Which rows of the Q and G conditions a lower bound can do without

Example 1: methylketene with its C2–C3–O angle at 145°, in STO-3G

Methylketene (C₃H₄O, SMILES CC=C=O, with its heavy atoms numbered from the left), with its C2–C3–O angle set to 145°. Its nuclei are fixed at these points, in Å:
C1 −0.579 −1.465 0
C2 −0.788 0.026 0
C3 0.168 0.894 0
O 1.324 1.05 0
H5 0.481 −1.702 0
H6 −1.038 −1.909 0.883
H7 −1.038 −1.909 −0.883
H8 −1.804 0.385 0
We keep 22 electrons in 20 localized RHF/STO-3G orbitals, and freeze 8 core electrons. Filled in Hartree–Fock: 1 = σ(C1–C2), 2 = σ(C1–H5), 3 = σ(C1–H6), 4 = σ(C1–H7), 5 = σ(C2–C3), 6 = πz(C2–C3), 7 = σ(C2–H8), 8 = σ(C3–O), 9 = π(C3–O), 10 = sp(O), 11 = pz(O). Empty: 12 = σ*(C1–C2), 13 = σ*(C1–H5), 14 = σ*(C1–H6), 15 = σ*(C1–H7), 16 = σ*(C2–C3), 17 = πz*(C2–C3), 18 = σ*(C2–H8), 19 = σ*(C3–O), 20 = π*(C3–O).

H is the Hamiltonian in these orbitals, defined by its integrals rounded to doubles, and E₀ is its lowest singlet energy, in this finite basis and not the continuum. Energies are in millihartree, measured from the Hartree–Fock energy, rounded to −188.27901 hartree. Hartree–Fock means the solution that our iterations reach, which need not be the lowest. Bounds are proved, rounding errors included, and other numbers are only computed. The bounds are rounded outwards, and the windows between them come from the printed numbers, as do percentages. A solve can stop short of its optimum, usually by under 0.1 millihartree, so two solves of the same program can differ slightly.

A lower bound L comes from a semidefinite program that writes H − L as a sum of squares, plus terms that vanish at this electron number and spin. The P, Q and G conditions supply the squares O†O in which O is a sum of terms a_p a_q (P), of terms a†_p a†_q (Q), or of terms a†_p a_q and a constant (G). The dual program minimizes the energy over one- and two-electron density matrices that give the vanishing terms a zero mean and no allowed square a negative one. No real state need have these relaxed density matrices. A square's mean is a quadratic form in its coefficients, so each condition says that this form's matrix has no negative eigenvalue. To write it, we normal-order the terms with respect to Hartree–Fock, and count distinct products of spin-orbital operators as orthonormal.

An upper bound comes from a trial state, for which we try two or more choices of orbitals and starting point, suggested by a rough solve of a larger program that also has squares of cubic operators, and keep the most promising. Apart from the bound, we compute the state's second-order perturbation correction, from a random sample of its terms if there are too many to sum.

A selected-CI trial state of about 1 million determinants in localized orbitals gives E₀ ≤ −287.8, and second-order perturbation theory would lower its energy by 0.48. P, Q and G give E₀ ≥ −379.1, so the window between the bounds is 91.3 wide.

Each of P, Q and G splits into blocks by the spin of O, with a row for each of its orthonormal two-operator terms. The table describes an optimal certificate. A block's weight is the sum of its squared coefficients, its rank counts the orthogonal squares that weigh over 1 millihartree, and its slack is the mean of its squares in the trial state. A spin multiplet of squares counts once in the rank, and in full in the weight.
block | rows | rank | weight | slack
singlet P | 210 | 33 | 1500 | 4.5
triplet P | 190 | 11 | 1900 | 3.6
singlet Q | 210 | 57 | 4900 | 8.6
triplet Q | 190 | 24 | 4500 | 5.7
singlet G | 400 | 104 | 22000 | 52.3
triplet G | 400 | 56 | 7700 | 16.6

We now remove rows from Q and G, to make the program smaller. We sort the orbitals into classes: c = 6, 9, 17, 20 (most correlated, with an occupation in the trial state more than 0.06 from Hartree–Fock's); f = 1–5, 7, 8, 10, 11 (other filled); e = 12–16, 18, 19 (other empty). The rows c†e of G are the terms a†_p a_q with p in c and q in e, the rows c†e† of Q are the terms a†_p a†_q, and ∗ is any orbital. Each round tries several removals, solves each roughly to find its loss, and keeps the one that loses least per row. We then solve that one accurately, so its bound can differ a little from what the loss suggests. Before solving, we find the rows' weight in the present certificate, and their deletion cost: the mean that the squares would have at the relaxed density matrices, where they now vanish, if we just deleted those terms.

A round's candidates are all such sets of rows, each within one block, that hold over 3.5% of the rows left in Q and G, counting as one any that would remove the same pairs of orbitals from the same block. With P, Q and G alone, we pass over any candidate that has 30% or more of the weight that Q and G began with. If we have more than eight to choose from, we try the four with the lowest value of (deletion cost + 0.01 × weight + 0.3)/rows^1.5, and four others at random. We leave out of the tables any whose solve doesn't converge. We stop after 11 rounds, or sooner if our losses reach half the window of P, Q and G, or if a round has fewer than four removals to compare.

Round 1, with 1200 rows of Q and G. We try 8 of the 33 candidates.
removal | rows | weight | deletion cost
(a) f†f† from singlet Q | 45 | 3100 | 25.2
(b) f†e† from singlet Q | 63 | 410 | 1.1
(c) ∗†∗† from singlet Q | 210 | 4900 | 0.00
(d) ∗†∗† from triplet Q | 190 | 4500 | 0.00
(e) e†∗ from singlet G | 140 | 4300 | 227
(f) e†∗ from triplet G | 140 | 1400 | 39.8
(g) ∗†e from triplet G | 140 | 5100 | 45.2
(h) ∗†∗ from triplet G | 400 | 7700 | 0.00
Losses (here and below, from the unrounded bounds), smallest first: (b) 2.3, (d) 9.0, (a) 29.8, (c) 33.6, (f) 36.2, (g) 40.3, (h) 55.4, (e) 4160.
We remove (b), which leaves E₀ ≥ −381.5, a window of 93.7.

Round 2, with 1137 rows of Q and G. We try 8 of the 32 candidates.
removal | rows | weight | deletion cost
(a) ∗†∗† from singlet Q | 147 | 4000 | 0.00
(b) f†∗† from triplet Q | 135 | 3800 | 8.5
(c) e†∗† from triplet Q | 112 | 2000 | 5.4
(d) ∗†∗† from triplet Q | 190 | 4400 | 0.00
(e) f†f from singlet G | 81 | 4600 | 98.1
(f) f†f from triplet G | 81 | 1900 | 6.1
(g) ∗†c from triplet G | 80 | 890 | 11.5
(h) ∗†∗ from triplet G | 400 | 8100 | 0.00
Losses, smallest first: (c) 6.7, (b) 7.3, (d) 9.7, (f) 13.7, (g) 20.0, (a) 31.3, (h) 66.2, (e) 5950.
We remove (d), which leaves E₀ ≥ −391.2, a window of 103.4.

Round 3, with 947 rows of Q and G. We try 8 of the 32 candidates.
removal | rows | weight | deletion cost
(a) ∗†∗† from singlet Q | 147 | 4500 | 0.00
(b) f†e from singlet G | 63 | 8000 | 123
(c) e†e from singlet G | 49 | 4200 | 104
(d) f†c from triplet G | 36 | 740 | 5.8
(e) e†f from triplet G | 63 | 34 | 33.1
(f) e†∗ from triplet G | 140 | 1500 | 40.3
(g) ∗†f from triplet G | 180 | 2900 | 45.9
(h) ∗†∗ from triplet G | 400 | 9400 | 0.00
Losses, smallest first: (d) 7.2, (e) 19.7, (a) 41.2, (f) 45.3, (g) 83.9, (h) 117, (b) 924, (c) 6300.
We remove (d), which leaves E₀ ≥ −398.4, a window of 110.6.

Round 4, with 911 rows of Q and G. We try 8 of the 31 candidates.
removal | rows | weight | deletion cost
(a) ∗†∗† from singlet Q | 147 | 5000 | 0.00
(b) c†f from singlet G | 36 | 260 | 50.4
(c) c†∗ from triplet G | 80 | 1100 | 15.5
(d) f†f from triplet G | 81 | 2900 | 12.2
(e) e†e from triplet G | 49 | 1500 | 6.8
(f) e†∗ from triplet G | 140 | 1600 | 38.4
(g) ∗†f from triplet G | 180 | 3000 | 43.8
(h) ∗†∗ from triplet G | 364 | 8700 | 0.00
Losses, smallest first: (e) 17.4, (c) 34.4, (d) 42.6, (f) 45.5, (a) 58.0, (g) 85.9, (h) 110, (b) 250.
We remove (h), which leaves E₀ ≥ −508.5, a window of 220.7.

In all, removing 54% of the rows of Q and G has taken the window from 91.3 to 220.7.

Example 2: propadienone, in the valence orbitals of 6-31G

The definitions and methods carry over from above, with every symbol now referring to this example.

Propadienone (C₃H₂O, SMILES C=C=C=O, with its heavy atoms numbered from the left). Its nuclei are fixed at these points, in Å:
C1 −0.054 −1.845 0
C2 0.174 −0.551 0
C3 −0.047 0.703 0
O −0.018 1.873 0
H5 0.762 −2.553 0
H6 −1.053 −2.267 0
We keep 20 electrons in 18 localized RHF/6-31G valence orbitals, freeze 8 core electrons and leave out everything beyond the span of the intrinsic atomic orbitals (built on a minimal ANO-RCC basis). Filled in Hartree–Fock: 1 = σ(C1–C2), 2 = πz(C1–C2), 3 = σ(C1–H5), 4 = σ(C1–H6), 5 = σ(C2–C3), 6 = π(C2–C3), 7 = σ(C3–O), 8 = πz(C3–O), 9 = sp(O), 10 = p(O). Empty: 11 = σ*(C1–C2), 12 = πz*(C1–C2), 13 = σ*(C1–H5), 14 = σ*(C1–H6), 15 = σ*(C2–C3), 16 = π*(C2–C3), 17 = σ*(C3–O), 18 = πz*(C3–O).

Energies are in millihartree, measured from the Hartree–Fock energy, rounded to −189.44768 hartree.

A selected-CI trial state of about 1 million determinants in localized orbitals gives E₀ ≤ −264.2, and second-order perturbation theory would lower its energy by 0.27. P, Q and G give E₀ ≥ −349.1, so the window between the bounds is 84.9 wide.

The table describes an optimal certificate.
block | rows | rank | weight | slack
singlet P | 171 | 27 | 1500 | 4.3
triplet P | 153 | 9 | 2000 | 4.3
singlet Q | 171 | 50 | 4400 | 7.7
triplet Q | 153 | 23 | 4600 | 6.2
singlet G | 324 | 86 | 19000 | 47.3
triplet G | 324 | 49 | 6600 | 15.1

We now remove rows from Q and G, to make the program smaller. We sort the orbitals into classes: c = 2, 6, 8, 12, 16, 18 (most correlated, with an occupation in the trial state more than 0.04 from Hartree–Fock's); f = 1, 3–5, 7, 9, 10 (other filled); e = 11, 13–15, 17 (other empty).

Round 1, with 972 rows of Q and G. We try 8 of the 38 candidates.
removal | rows | weight | deletion cost
(a) c†∗† from singlet Q | 93 | 1600 | 7.0
(b) f†e† from singlet Q | 35 | 220 | 0.73
(c) ∗†∗† from singlet Q | 171 | 4400 | 0.00
(d) c†∗† from triplet Q | 87 | 2500 | 2.9
(e) ∗†∗† from triplet Q | 153 | 4600 | 0.00
(f) c†c from singlet G | 36 | 2300 | 74.7
(g) c†∗ from triplet G | 108 | 1000 | 12.7
(h) ∗†∗ from triplet G | 324 | 6600 | 0.00
Losses (here and below, from the unrounded bounds), smallest first: (b) 1.5, (d) 7.1, (e) 8.0, (a) 24.3, (g) 26.5, (c) 29.3, (h) 42.9, (f) 2880.
We remove (b), which leaves E₀ ≥ −350.6, a window of 86.4.

Round 2, with 937 rows of Q and G. We try 8 of the 37 candidates.
removal | rows | weight | deletion cost
(a) c†f† from singlet Q | 42 | 1000 | 6.3
(b) c†∗† from singlet Q | 93 | 1400 | 6.5
(c) f†e† from triplet Q | 35 | 1600 | 2.7
(d) c†f from singlet G | 42 | 270 | 43.1
(e) c†∗ from triplet G | 108 | 1000 | 12.9
(f) e†f from triplet G | 35 | 22 | 21.5
(g) ∗†c from triplet G | 108 | 1200 | 12.1
(h) ∗†∗ from triplet G | 324 | 7000 | 0.00
Losses, smallest first: (c) 4.5, (a) 6.9, (f) 14.4, (b) 23.5, (g) 27.2, (e) 27.7, (h) 50.3, (d) 85.5.
We remove (c), which leaves E₀ ≥ −355.1, a window of 90.9.

Round 3, with 902 rows of Q and G. We try 8 of the 36 candidates.
removal | rows | weight | deletion cost
(a) e†∗† from singlet Q | 45 | 45 | 22.7
(b) c†∗† from triplet Q | 87 | 1900 | 0.15
(c) f†∗† from triplet Q | 63 | 1800 | 6.2
(d) e†∗† from triplet Q | 40 | 100 | 3.6
(e) ∗†∗† from triplet Q | 118 | 2200 | 0.00
(f) e†f from singlet G | 35 | 77 | 76.3
(g) ∗†f from triplet G | 126 | 2100 | 32.5
(h) ∗†∗ from triplet G | 324 | 7800 | 0.00
Losses, smallest first: (d) 1.4, (c) 2.8, (b) 3.8, (e) 3.9, (a) 12.5, (g) 51.0, (h) 72.9, (f) 278.
We remove (e), which leaves E₀ ≥ −359.0, a window of 94.8.

Round 4, with 784 rows of Q and G. We try 8 of the 37 candidates.
removal | rows | weight | deletion cost
(a) c†f† from singlet Q | 42 | 1300 | 9.1
(b) ∗†∗† from singlet Q | 136 | 4300 | 0.00
(c) c†c from singlet G | 36 | 2500 | 80.1
(d) ∗†c from singlet G | 108 | 5600 | 85.3
(e) c†∗ from triplet G | 108 | 1400 | 16.4
(f) e†f from triplet G | 35 | 21 | 20.3
(g) ∗†c from triplet G | 108 | 1600 | 14.1
(h) ∗†∗ from triplet G | 324 | 8000 | 0.00
Losses, smallest first: (a) 7.8, (f) 13.2, (b) 32.0, (g) 41.4, (e) 42.5, (h) 87.9, (c) 5310, (d) 5700.
We remove (a), which leaves E₀ ≥ −366.8, a window of 102.6.

Round 5, with 742 rows of Q and G. We try 8 of the 35 candidates.
removal | rows | weight | deletion cost
(a) c†e† from singlet Q | 30 | 3.7 | 1.1
(b) c†∗† from singlet Q | 51 | 230 | 6.1
(c) ∗†∗† from singlet Q | 94 | 2000 | 0.00
(d) f†c from singlet G | 42 | 3000 | 38.9
(e) e†∗ from singlet G | 90 | 3200 | 149
(f) c†c from triplet G | 36 | 720 | 13.0
(g) c†∗ from triplet G | 108 | 1700 | 19.6
(h) ∗†∗ from triplet G | 324 | 9000 | 0.00
Losses, smallest first: (a) 1.5, (b) 20.3, (c) 24.2, (f) 43.4, (g) 62.2, (h) 120, (d) 244, (e) 5190.
We remove (a), which leaves E₀ ≥ −368.4, a window of 104.2.

Round 6, with 712 rows of Q and G. We try 8 of the 34 candidates.
removal | rows | weight | deletion cost
(a) ∗†∗† from singlet Q | 64 | 1700 | 0.00
(b) c†e from singlet G | 30 | 2300 | 21.2
(c) e†e from singlet G | 25 | 2800 | 50.4
(d) c†∗ from triplet G | 108 | 1700 | 20.4
(e) f†c from triplet G | 42 | 1200 | 8.5
(f) f†∗ from triplet G | 126 | 6200 | 42.7
(g) ∗†c from triplet G | 108 | 2000 | 18.0
(h) ∗†∗ from triplet G | 324 | 9200 | 0.00
Losses, smallest first: (e) 10.3, (a) 22.7, (b) 52.4, (g) 56.8, (d) 63.0, (f) 83.2, (h) 121, (c) 4750.
We remove (e), which leaves E₀ ≥ −378.6, a window of 114.4.

Round 7, with 670 rows of Q and G. We try 8 of the 33 candidates.
removal | rows | weight | deletion cost
(a) ∗†∗† from singlet Q | 64 | 1900 | 0.00
(b) f†e from singlet G | 35 | 5900 | 87.7
(c) e†f from singlet G | 35 | 79 | 78.3
(d) c†∗ from triplet G | 108 | 1700 | 20.2
(e) f†e from triplet G | 35 | 2900 | 28.6
(f) e†c from triplet G | 30 | 51 | 3.1
(g) ∗†f from triplet G | 126 | 2100 | 35.6
(h) ∗†∗ from triplet G | 282 | 8000 | 0.00
Losses, smallest first: (f) 3.5, (e) 24.0, (a) 32.9, (d) 61.1, (g) 70.1, (h) 111, (c) 288, (b) 701.
We remove (f), which leaves E₀ ≥ −382.1, a window of 117.9.

Round 8, with 640 rows of Q and G. We try 8 of the 31 candidates.
removal | rows | weight | deletion cost
(a) ∗†∗† from singlet Q | 64 | 1900 | 0.00
(b) e†c from singlet G | 30 | 320 | 27.4
(c) c†f from triplet G | 42 | 72 | 7.8
(d) c†∗ from triplet G | 108 | 1400 | 19.2
(e) f†∗ from triplet G | 84 | 4700 | 37.9
(f) e†f from triplet G | 35 | 21 | 20.5
(g) e†∗ from triplet G | 60 | 1200 | 25.3
(h) ∗†∗ from triplet G | 252 | 7300 | 0.00
Losses, smallest first: (c) 8.0, (f) 16.5, (a) 33.5, (g) 40.2, (b) 48.5, (d) 58.9, (e) 72.6, (h) 107.
We remove (c), which leaves E₀ ≥ −390.1, a window of 125.9.

Round 9, with 598 rows of Q and G. We try 8 of the 31 candidates.
removal | rows | weight | deletion cost
(a) ∗†∗† from singlet Q | 64 | 1800 | 0.00
(b) c†c from singlet G | 36 | 2600 | 102
(c) c†e from singlet G | 30 | 2200 | 21.2
(d) e†∗ from singlet G | 90 | 3100 | 160
(e) c†e from triplet G | 30 | 320 | 1.7
(f) c†∗ from triplet G | 66 | 1000 | 14.7
(g) e†f from triplet G | 35 | 21 | 20.1
(h) ∗†∗ from triplet G | 210 | 6500 | 0.00
Losses, smallest first: (e) 2.8, (g) 16.3, (a) 34.0, (f) 50.9, (c) 89.5, (h) 99.3, (d) 6300, (b) 10100.
We remove (e), which leaves E₀ ≥ −392.9, a window of 128.7.

In all, removing 42% of the rows of Q and G has taken the window from 84.9 to 128.7.

Example 3: 2-azabutadiene, in STO-3G

The definitions and methods carry over from above, with every symbol now referring to this example.

2-azabutadiene (C₃H₅N, SMILES C=CN=C, with its heavy atoms numbered from the left). Its nuclei are fixed at these points, in Å:
C1 −0.066 −0.469 −1.494
C2 0.125 0.535 −0.644
N −0.226 0.522 0.684
C4 0.103 −0.377 1.494
H5 0.115 −0.357 −2.547
H6 −0.462 −1.414 −1.162
H7 0.466 1.507 −0.979
H8 −0.28 −0.324 2.503
H9 0.772 −1.208 1.256
We keep 22 electrons in 21 localized RHF/STO-3G orbitals, and freeze 8 core electrons. Filled in Hartree–Fock: 1 = σ(C1–C2), 2 = π(C1–C2), 3 = σ(C1–H5), 4 = σ(C1–H6), 5 = σ(C2–N), 6 = σ(C2–H7), 7 = sp(N), 8 = σ(N–C4), 9 = π(N–C4), 10 = σ(C4–H8), 11 = σ(C4–H9). Empty: 12 = σ*(C1–C2), 13 = π*(C1–C2), 14 = σ*(C1–H5), 15 = σ*(C1–H6), 16 = σ*(C2–N), 17 = σ*(C2–H7), 18 = σ*(N–C4), 19 = π*(N–C4), 20 = σ*(C4–H8), 21 = σ*(C4–H9).

Energies are in millihartree, measured from the Hartree–Fock energy, rounded to −168.75731 hartree.

A selected-CI trial state of about 1 million determinants in localized orbitals gives E₀ ≤ −295.5, and second-order perturbation theory would lower its energy by 0.84. P, Q and G give E₀ ≥ −401.1, so the window between the bounds is 105.6 wide.

The table describes an optimal certificate.
block | rows | rank | weight | slack
singlet P | 231 | 39 | 1700 | 4.9
triplet P | 210 | 12 | 2100 | 3.8
singlet Q | 231 | 52 | 3500 | 10.2
triplet Q | 210 | 18 | 2800 | 5.7
singlet G | 441 | 113 | 23000 | 61.3
triplet G | 441 | 61 | 7800 | 19.6

We now remove rows from Q and G, to make the program smaller. We sort the orbitals into classes: n = 7 (filled, on one atom); f = 1–6, 8–11 (other filled); e = 12–21 (empty). The rows n†e of G are the terms a†_p a_q with p in n and q in e, the rows n†e† of Q are the terms a†_p a†_q, and ∗ is any orbital.

Round 1, with 1323 rows of Q and G. We try 8 of the 28 candidates.
removal | rows | weight | deletion cost
(a) f†e† from singlet Q | 100 | 480 | 1.3
(b) ∗†∗† from singlet Q | 231 | 3500 | 0.00
(c) ∗†∗† from triplet Q | 210 | 2800 | 0.00
(d) e†f from singlet G | 100 | 250 | 250
(e) e†e from singlet G | 100 | 6000 | 137
(f) e†∗ from singlet G | 210 | 6300 | 403
(g) e†e from triplet G | 100 | 1700 | 5.6
(h) ∗†∗ from triplet G | 441 | 7800 | 0.00
Losses (here and below, from the unrounded bounds), smallest first: (c) 4.3, (a) 6.0, (g) 15.0, (b) 24.6, (h) 66.6, (d) 1300, (e) 8840, (f) 9420.
We remove (c), which leaves E₀ ≥ −405.4, a window of 109.9.

Round 2, with 1113 rows of Q and G. We try 8 of the 24 candidates.
removal | rows | weight | deletion cost
(a) f†f† from singlet Q | 55 | 2600 | 40.6
(b) f†e† from singlet Q | 100 | 680 | 1.6
(c) e†∗† from singlet Q | 165 | 850 | 50.4
(d) ∗†∗† from singlet Q | 231 | 4100 | 0.00
(e) f†e from singlet G | 100 | 10000 | 249
(f) f†f from triplet G | 100 | 2600 | 7.1
(g) e†e from triplet G | 100 | 2000 | 7.4
(h) ∗†∗ from triplet G | 441 | 9000 | 0.00
Losses, smallest first: (b) 7.1, (a) 18.7, (g) 22.1, (c) 26.4, (d) 28.5, (f) 31.9, (h) 110, (e) 1940.
We remove (b), which leaves E₀ ≥ −412.5, a window of 117.0.

Round 3, with 1013 rows of Q and G. We try 8 of the 23 candidates.
removal | rows | weight | deletion cost
(a) f†∗† from singlet Q | 65 | 2400 | 38.6
(b) ∗†∗† from singlet Q | 131 | 2700 | 0.00
(c) f†e from singlet G | 100 | 11000 | 261
(d) f†f from triplet G | 100 | 2800 | 7.7
(e) f†∗ from triplet G | 210 | 6700 | 69.5
(f) e†e from triplet G | 100 | 2000 | 7.3
(g) e†∗ from triplet G | 210 | 2100 | 68.2
(h) ∗†∗ from triplet G | 441 | 9300 | 0.00
Losses, smallest first: (a) 15.3, (b) 21.4, (f) 25.8, (d) 45.6, (g) 71.5, (e) 111, (h) 137, (c) 2140.
We remove (b), which leaves E₀ ≥ −433.9, a window of 138.4.

Round 4, with 882 rows of Q and G. We try 8 of the 18 candidates.
removal | rows | weight | deletion cost
(a) e†f from singlet G | 100 | 280 | 276
(b) f†f from triplet G | 100 | 2100 | 9.2
(c) f†e from triplet G | 100 | 4800 | 75.2
(d) f†∗ from triplet G | 210 | 7100 | 84.6
(e) e†e from triplet G | 100 | 2700 | 7.7
(f) e†∗ from triplet G | 210 | 2800 | 84.9
(g) ∗†f from triplet G | 210 | 2300 | 80.2
(h) ∗†∗ from triplet G | 441 | 10000 | 0.00
Losses, smallest first: (e) 37.5, (c) 44.5, (b) 45.8, (g) 110, (d) 120, (f) 149, (h) 170, (a) 1410.
We remove (e), which leaves E₀ ≥ −471.3, a window of 175.8.

In all, removing 41% of the rows of Q and G has taken the window from 105.6 to 175.8.

Example 4: the molecule C₂H₂FNO (SMILES N=C(F)C=O), in the valence orbitals of 6-31G

The definitions and methods carry over from above, with every symbol now referring to this example.

The molecule C₂H₂FNO (SMILES N=C(F)C=O, with its heavy atoms numbered from the left). Its nuclei are fixed at these points, in Å:
N −0.86 −1.475 0
C2 −0.083 −0.508 0
F 1.263 −0.616 0
C4 −0.591 0.901 0
O 0.104 1.873 0
H6 −0.447 −2.403 0
H7 −1.693 0.931 0
We keep 28 electrons in 22 localized RHF/6-31G valence orbitals, freeze 10 core electrons and leave out everything beyond the span of the intrinsic atomic orbitals (built on a minimal ANO-RCC basis). Filled in Hartree–Fock: 1 = sp(N), 2 = σ(N–C2), 3 = πz(N–C2), 4 = σ(N–H6), 5 = σ(C2–F), 6 = σ(C2–C4), 7 = s(F), 8 = pz(F), 9 = p(F), 10 = σ(C4–O), 11 = πz(C4–O), 12 = σ(C4–H7), 13 = sp(O), 14 = p(O). Empty: 15 = σ*(N–C2), 16 = πz*(N–C2), 17 = σ*(N–H6), 18 = σ*(C2–F), 19 = σ*(C2–C4), 20 = σ*(C4–O), 21 = πz*(C4–O), 22 = σ*(C4–H7).

Energies are in millihartree, measured from the Hartree–Fock energy, rounded to −305.48194 hartree.

The T2′ condition supplies (C + u)†(C + u) + (C + v)(C + v)†, whose three-body parts cancel. Here C is a sum of cubic terms a†_p a_q a_r, and u and v are sums of single annihilators. We use the doublet part of T2′, in which C has spin ½ and is a sum of terms E_pq a_r, where E_pq = a†_p↑ a_q↑ + a†_p↓ a_q↓.

A selected-CI trial state of about 2 million determinants in localized orbitals gives E₀ ≤ −269.7, and second-order perturbation theory would lower its energy by 0.37. P, Q and G give E₀ ≥ −350.9, so the window between the bounds is 81.2 wide.

We also impose T2′ on the 7448 index triples pqr with at least two indices occupied in the mean field, and keep it throughout this search. Then E₀ ≥ −292.0, a window of 22.3.

The table describes an optimal certificate, apart from its T2′ squares. With T2′, the ranks can depend on how many squares our solver starts with, and need not be what the optimum requires.
block | rows | rank | weight | slack
singlet P | 253 | 31 | 1900 | 1.7
triplet P | 231 | 13 | 120 | 0.0
singlet Q | 253 | 76 | 9900 | 1.0
triplet Q | 231 | 43 | 9700 | 0.4
singlet G | 484 | 46 | 10000 | 8.2
triplet G | 484 | 22 | 2900 | 1.1

We now remove rows from Q and G, to make the program smaller. We sort the orbitals into classes: π = 3, 11 (filled π); Π = 16, 21 (empty π); f = 1, 2, 4–10, 12–14 (other filled); e = 15, 17–20, 22 (other empty). The rows π†e of G are the terms a†_p a_q with p in π and q in e, the rows π†e† of Q are the terms a†_p a†_q, and ∗ is any orbital.

Round 1, with 1452 rows of Q and G. We try 8 of the 26 candidates.
removal | rows | weight | deletion cost
(a) f†e† from singlet Q | 72 | 240 | 0.60
(b) f†∗† from singlet Q | 198 | 9700 | 16.4
(c) f†e from singlet G | 72 | 4000 | 57.2
(d) ∗†e from singlet G | 132 | 5600 | 84.8
(e) ∗†∗ from singlet G | 484 | 10000 | 1.3
(f) f†f from triplet G | 144 | 160 | 0.42
(g) ∗†f from triplet G | 264 | 180 | 9.7
(h) ∗†∗ from triplet G | 484 | 2900 | 0.00
Losses (here and below, from the unrounded bounds), smallest first: (f) 0.28, (a) 0.91, (g) 1.4, (h) 1.7, (b) 7.7, (c) 167, (d) 1720, (e) 2290.
We remove (f), which leaves E₀ ≥ −292.3, a window of 22.6.

Round 2, with 1308 rows of Q and G. We try 8 of the 25 candidates.
removal | rows | weight | deletion cost
(a) f†e† from singlet Q | 72 | 250 | 0.62
(b) f†∗† from singlet Q | 198 | 9800 | 16.5
(c) f†f from singlet G | 144 | 2700 | 34.2
(d) ∗†f from singlet G | 264 | 2800 | 101
(e) f†∗ from triplet G | 120 | 2000 | 9.2
(f) e†∗ from triplet G | 132 | 71 | 8.4
(g) ∗†f from triplet G | 120 | 10 | 7.9
(h) ∗†∗ from triplet G | 340 | 2200 | 0.00
Losses, smallest first: (a) 0.95, (g) 1.2, (f) 1.3, (h) 1.4, (e) 1.4, (b) 7.7, (c) 333, (d) 458.
We remove (h), which leaves E₀ ≥ −293.7, a window of 24.0.

Round 3, with 968 rows of Q and G. We try 8 of the 27 candidates.
removal | rows | weight | deletion cost
(a) f†e† from singlet Q | 72 | 230 | 0.59
(b) f†∗† from singlet Q | 198 | 9700 | 16.5
(c) e†∗† from singlet Q | 117 | 250 | 14.6
(d) Π†∗† from triplet Q | 41 | 480 | 2.0
(e) f†f† from triplet Q | 66 | 6700 | 1.2
(f) f†∗† from triplet Q | 186 | 10000 | 1.8
(g) e†∗† from triplet Q | 111 | 2100 | 2.0
(h) ∗†∗ from singlet G | 484 | 11000 | 1.3
Losses, smallest first: (d) 0.70, (g) 0.78, (e) 0.79, (a) 0.92, (f) 1.1, (c) 5.0, (b) 8.2, (h) 2600.
We remove (f), which leaves E₀ ≥ −294.8, a window of 25.1.

Round 4, with 782 rows of Q and G. We try 8 of the 22 candidates.
removal | rows | weight | deletion cost
(a) f†f† from singlet Q | 78 | 6400 | 14.1
(b) f†e† from singlet Q | 72 | 120 | 0.45
(c) e†∗† from triplet Q | 39 | 0.0 | 0.00
(d) ∗†∗† from triplet Q | 45 | 0.0 | 0.00
(e) f†f from singlet G | 144 | 2900 | 35.2
(f) e†∗ from singlet G | 132 | 1500 | 96.3
(g) ∗†Π from singlet G | 44 | 1900 | 50.3
(h) ∗†∗ from singlet G | 484 | 11000 | 1.2
Losses, smallest first: (d) 0.00, (c) 0.00, (b) 0.75, (a) 7.5, (e) 423, (g) 445, (f) 2070, (h) 2760.
We remove (d), which leaves E₀ ≥ −294.8, a window of 25.1.

Round 5, with 737 rows of Q and G. We try 8 of the 20 candidates.
removal | rows | weight | deletion cost
(a) π†∗† from singlet Q | 43 | 840 | 5.7
(b) f†f† from singlet Q | 78 | 6500 | 14.1
(c) f†e† from singlet Q | 72 | 120 | 0.45
(d) e†∗† from singlet Q | 117 | 140 | 13.7
(e) ∗†∗† from singlet Q | 253 | 7500 | 0.00
(f) f†f from singlet G | 144 | 2900 | 35.3
(g) e†∗ from singlet G | 132 | 1500 | 96.4
(h) ∗†∗ from singlet G | 484 | 11000 | 1.2
Losses, smallest first: (c) 0.76, (a) 3.0, (d) 4.7, (b) 7.6, (e) 8.2, (f) 422, (g) 2080, (h) 2770.
We remove (c), which leaves E₀ ≥ −295.5, a window of 25.8.

Round 6, with 665 rows of Q and G. We try 8 of the 25 candidates.
removal | rows | weight | deletion cost
(a) Π†f† from singlet Q | 24 | 96 | 0.42
(b) ∗†∗† from singlet Q | 181 | 6500 | 0.00
(c) π†f from singlet G | 24 | 22 | 0.94
(d) f†Π from singlet G | 24 | 1000 | 4.5
(e) f†f from singlet G | 144 | 2900 | 36.4
(f) f†e from singlet G | 72 | 4300 | 59.2
(g) ∗†Π from singlet G | 44 | 1900 | 50.7
(h) ∗†∗ from singlet G | 484 | 12000 | 1.2
Losses, smallest first: (a) 0.50, (c) 0.85, (b) 7.5, (d) 10.6, (f) 208, (e) 463, (g) 463, (h) 3100.
We remove (a), which leaves E₀ ≥ −296.0, a window of 26.3.

Round 7, with 641 rows of Q and G. We try 8 of the 23 candidates.
removal | rows | weight | deletion cost
(a) π†∗† from singlet Q | 43 | 480 | 3.9
(b) f†f† from singlet Q | 78 | 5200 | 12.4
(c) ∗†∗† from singlet Q | 157 | 5700 | 0.00
(d) π†f from singlet G | 24 | 21 | 0.97
(e) f†π from singlet G | 24 | 260 | 2.0
(f) e†∗ from singlet G | 132 | 1600 | 98.1
(g) ∗†f from singlet G | 264 | 3000 | 104
(h) ∗†∗ from singlet G | 484 | 12000 | 1.2
Losses, smallest first: (d) 0.86, (a) 2.5, (e) 2.8, (b) 6.6, (c) 7.0, (g) 621, (f) 2450, (h) 3370.
We remove (d), which leaves E₀ ≥ −296.9, a window of 27.2.

Round 8, with 617 rows of Q and G. We try 8 of the 21 candidates.
removal | rows | weight | deletion cost
(a) π†∗† from singlet Q | 43 | 510 | 4.5
(b) f†∗† from singlet Q | 102 | 5700 | 13.8
(c) ∗†∗† from singlet Q | 157 | 5800 | 0.00
(d) Π†f from singlet G | 24 | 5.6 | 5.3
(e) f†f from singlet G | 144 | 2900 | 37.3
(f) e†∗ from singlet G | 132 | 1500 | 98.0
(g) ∗†f from singlet G | 240 | 3000 | 103
(h) ∗†∗ from singlet G | 460 | 11000 | 1.2
Losses, smallest first: (a) 3.1, (d) 5.4, (b) 7.2, (c) 7.6, (e) 493, (g) 620, (f) 2450, (h) 3370.
We remove (c), which leaves E₀ ≥ −304.5, a window of 34.8.

Round 9, with 460 rows of Q and G. We try 8 of the 16 candidates.
removal | rows | weight | deletion cost
(a) Π†∗ from singlet G | 44 | 390 | 84.0
(b) f†π from singlet G | 24 | 210 | 2.0
(c) f†f from singlet G | 144 | 3200 | 40.1
(d) f†e from singlet G | 72 | 4700 | 58.9
(e) e†e from singlet G | 36 | 1400 | 36.0
(f) ∗†π from singlet G | 44 | 540 | 74.3
(g) ∗†f from singlet G | 240 | 3300 | 105
(h) ∗†∗ from singlet G | 460 | 12000 | 1.1
Losses, smallest first: (b) 3.4, (f) 167, (d) 224, (c) 519, (g) 646, (a) 849, (e) 2990, (h) 5130.
We remove (b), which leaves E₀ ≥ −307.9, a window of 38.2.

Round 10, with 436 rows of Q and G. We try 8 of the 15 candidates.
removal | rows | weight | deletion cost
(a) Π†f from singlet G | 24 | 6.0 | 5.7
(b) f†f from singlet G | 144 | 3100 | 39.0
(c) f†∗ from singlet G | 240 | 8600 | 100
(d) e†e from singlet G | 36 | 1400 | 36.7
(e) e†∗ from singlet G | 132 | 1500 | 96.1
(f) ∗†Π from singlet G | 44 | 1600 | 49.9
(g) ∗†f from singlet G | 240 | 3200 | 102
(h) ∗†∗ from singlet G | 436 | 11000 | 1.0
Losses, smallest first: (a) 5.4, (b) 525, (g) 652, (f) 746, (c) 1060, (d) 3000, (e) 3400, (h) 5130.
We remove (a), which leaves E₀ ≥ −313.3, a window of 43.6.

Round 11, with 412 rows of Q and G. We try 8 of the 14 candidates.
removal | rows | weight | deletion cost
(a) f†f from singlet G | 144 | 3100 | 41.1
(b) f†e from singlet G | 72 | 4200 | 51.7
(c) f†∗ from singlet G | 240 | 7900 | 94.1
(d) e†e from singlet G | 36 | 1500 | 39.1
(e) e†∗ from singlet G | 132 | 1500 | 92.9
(f) ∗†π from singlet G | 20 | 330 | 71.3
(g) ∗†f from singlet G | 216 | 3100 | 92.9
(h) ∗†∗ from singlet G | 412 | 11000 | 1.0
Losses, smallest first: (f) 164, (b) 224, (a) 531, (g) 647, (c) 1090, (d) 3020, (e) 3400, (h) 5130.
We remove (g), which leaves E₀ ≥ −960.1, a window of 690.4.

In all, removing 87% of the rows of Q and G has taken the window from 22.3 to 690.4.